The hyperfine ground state of an organic triplet with 19 nuclei

A spin 1, S₁, has H = Σ A S₁·I (model values, MHz) with 2 × ¹H (I = 1/2, A = 50), 2 × ¹H (I = 1/2, A = 20), 2 × ¹H (I = 1/2, A = 12), 1 × ¹³C (I = 1/2, A = 5), 2 × ¹⁴N (I = 1, A = 3), 4 × ¹H (I = 1/2, A = 2), 2 × ¹H (I = 1/2, A = −10) and 4 × ¹H (I = 1/2, A = −15). Bound the lowest energy E₀.

Bounds are rounded outwards (lower ones down, upper ones up), term by term in the sums for δ. Errors come from the printed bounds.

E₀ is at least the sum of the minima of H's parts, and for spins a ≤ b a dot product lies between −a(b+1) and ab. Nucleus by nucleus, E₀ ≥ −2×50×(1/2)×(1 + 1) − 2×20×(1/2)×(1 + 1) − 2×12×(1/2)×(1 + 1) − 5×(1/2)×(1 + 1) − 2×3×1×(1 + 1) − 4×2×(1/2)×(1 + 1) − 2×10×1×(1/2) − 4×15×1×(1/2) = −229.

Call the groups' total spins S₂ to S₉. A star of bonds has no sign problem, so by Perron–Frobenius the ground state has each at its largest size, K = 2×1/2 = 1 for S₂, 2×1/2 = 1 for S₃, 2×1/2 = 1 for S₄, 1/2 for S₅, 2×1 = 2 for S₆, 4×1/2 = 2 for S₇, 2×1/2 = 1 for S₈ and 4×1/2 = 2 for S₉. Lieb–Mattis gives its total spin, S = |1 + 1 + 1 + 1/2 + 2 + 2 − 1 − 2 − 1| = 7/2. The collinear state gives E₀ ≤ −1×(50×1 + 20×1 + 12×1 + 5×1/2 + 3×2 + 2×2 + 10×1 + 15×2) = −134.5, and group by group E₀ ≥ −50×1×(1 + 1) − 20×1×(1 + 1) − 12×1×(1 + 1) − 5×(1/2)×(1 + 1) − 3×1×(2 + 1) − 2×1×(2 + 1) − 10×1×1 − 15×1×2 = −224.

Slice the couplings into nested layers, each with one coupling to a sum of spins S(…):
  30 S₁·S₂ ≥ −30×1×(1 + 1) = −60
  8 S₁·S(2,3) ≥ −8×1×(2 + 1) = −24
  7 S₁·S(2,3,4) ≥ −7×1×(3 + 1) = −28
  2 S₁·S(2,3,4,5) ≥ −2×1×(7/2 + 1) = −9
  S₁·S(2…6) ≥ −1×1×(11/2 + 1) = −6.5
  2 S₁·S(2…7) ≥ −2×1×(15/2 + 1) = −17
  −10 S₁·S₈ ≥ −10×1×1 = −10
  −15 S₁·S₉ ≥ −15×1×2 = −30
So E₀ ≥ −184.5.

The negative couplings give at least −40, and the positive ones can be treated better. Split S₁ into 2 spins 1/2, and minimize each alone. For spin 1/2 and A > 0 the ground state has every group up and the central spin down, mixed with single flip-flops. Its energy is −ΣAK/2 − δ, where the secular equation reads δ = Σ A²K/(2ΣAK + 2δ − A). Here 2ΣAK = 189 and A²K = 50²×1 = 2500, 20²×1 = 400, 12²×1 = 144, 5²×1/2 = 12.5, 3²×2 = 18, 2²×2 = 8. The right side falls with δ, so upper and lower bounds alternate, starting from half the largest A:
  δ ≤ 25 gives δ ≥ 2500/189 + 400/219 + 144/227 + 12.5/234 + 18/236 + 8/237 ≥ 13.22 + 1.82 + 0.63 + 0.05 + 0.07 + 0.03 = 15.82
  δ ≥ 15.82 gives δ ≤ 2500/170.64 + 400/200.64 + 144/208.64 + 12.5/215.64 + 18/217.64 + 8/218.64 ≤ 14.66 + 2 + 0.7 + 0.06 + 0.09 + 0.04 = 17.55
  δ ≤ 17.55 gives δ ≥ 2500/174.1 + 400/204.1 + 144/212.1 + 12.5/219.1 + 18/221.1 + 8/222.1 ≥ 14.359 + 1.959 + 0.678 + 0.057 + 0.081 + 0.036 = 17.17
  δ ≥ 17.17 gives δ ≤ 2500/173.34 + 400/203.34 + 144/211.34 + 12.5/218.34 + 18/220.34 + 8/221.34 ≤ 14.423 + 1.968 + 0.682 + 0.058 + 0.082 + 0.037 = 17.25
So E₀ ≥ −40 − 2×(189/4 + 17.25) = −169.

From above, couple spins of sizes a and b to c (a ⊗ b → c), step by step. In a coupled state Sᵢ acts as gᵢS(X) (projection theorem), with g = 1 at first. Joining X to Y adds the energy G times the product S(X)·S(Y), where G = Σ A gᵢgⱼ over the bonds between them:
  Align S(1,9) to 3: g = 1/3 for spin 1 and 2/3 for spin 2, inner bonds −15×2 = −30.
  Align S(3,4) to 2: g = 1/2.
  Align S(5,6,7) to 9/2: g = 1/9 for spin 1/2 and 4/9 for spin 2.
  S(1,9) with S₂, 3 ⊗ 1 → 2: product (6 − 12 − 2)/2 = −4, G = 50×(1/3) = 50/3, energy −200/3; g scales by (12 − 4)/6 = 4/3 and −1/3.
  S(1,2,9) with S₈, 2 ⊗ 1 → 3: product (12 − 6 − 2)/2 = 2, G = −10×(4/9) = −40/9, energy −80/9; g scales by (6 + 2)/12 = 2/3 and 1/3.
  S(1,2,8,9) with S(3,4), 3 ⊗ 2 → 1: product (2 − 12 − 6)/2 = −8, G = 20×(8/27)×(1/2) + 12×(8/27)×(1/2) = 128/27, energy −1024/27; g scales by (12 − 8)/2 = 2 and −1.
  S(1,2,3,4,8,9) with S(5,6,7), 1 ⊗ 9/2 → 7/2: product (15.75 − 2 − 24.75)/2 = −5.5, G = 5×(1/9)×(16/27) + 3×(4/9)×(16/27) + 2×(4/9)×(16/27) = 400/243, energy −2200/243.
So E₀ ≤ −30 − 200/3 − 80/9 − 1024/27 − 2200/243 < −152.53, with S = 7/2.

Diagonalizing 4244 states certifies −161.36 ≤ E₀ ≤ −161.35 MHz. Measured from the upper end, and relative to the 26.85 that it gains below the collinear state, the errors are 252% for nuclei, 233% for groups, 86% for layers, 28% for δ and 33% for the coupled state. At total Sᶻ = 7/2, ⟨Sᶻ⟩ ≈ −0.611 for S₁, 0.625 for S₂, 0.725 for S₃, 0.770 for S₄, 0.432 for S₅, 1.839 for S₆, 1.905 for S₇, −0.738 for S₈ and −1.448 for S₉, which add up to it apart from rounding.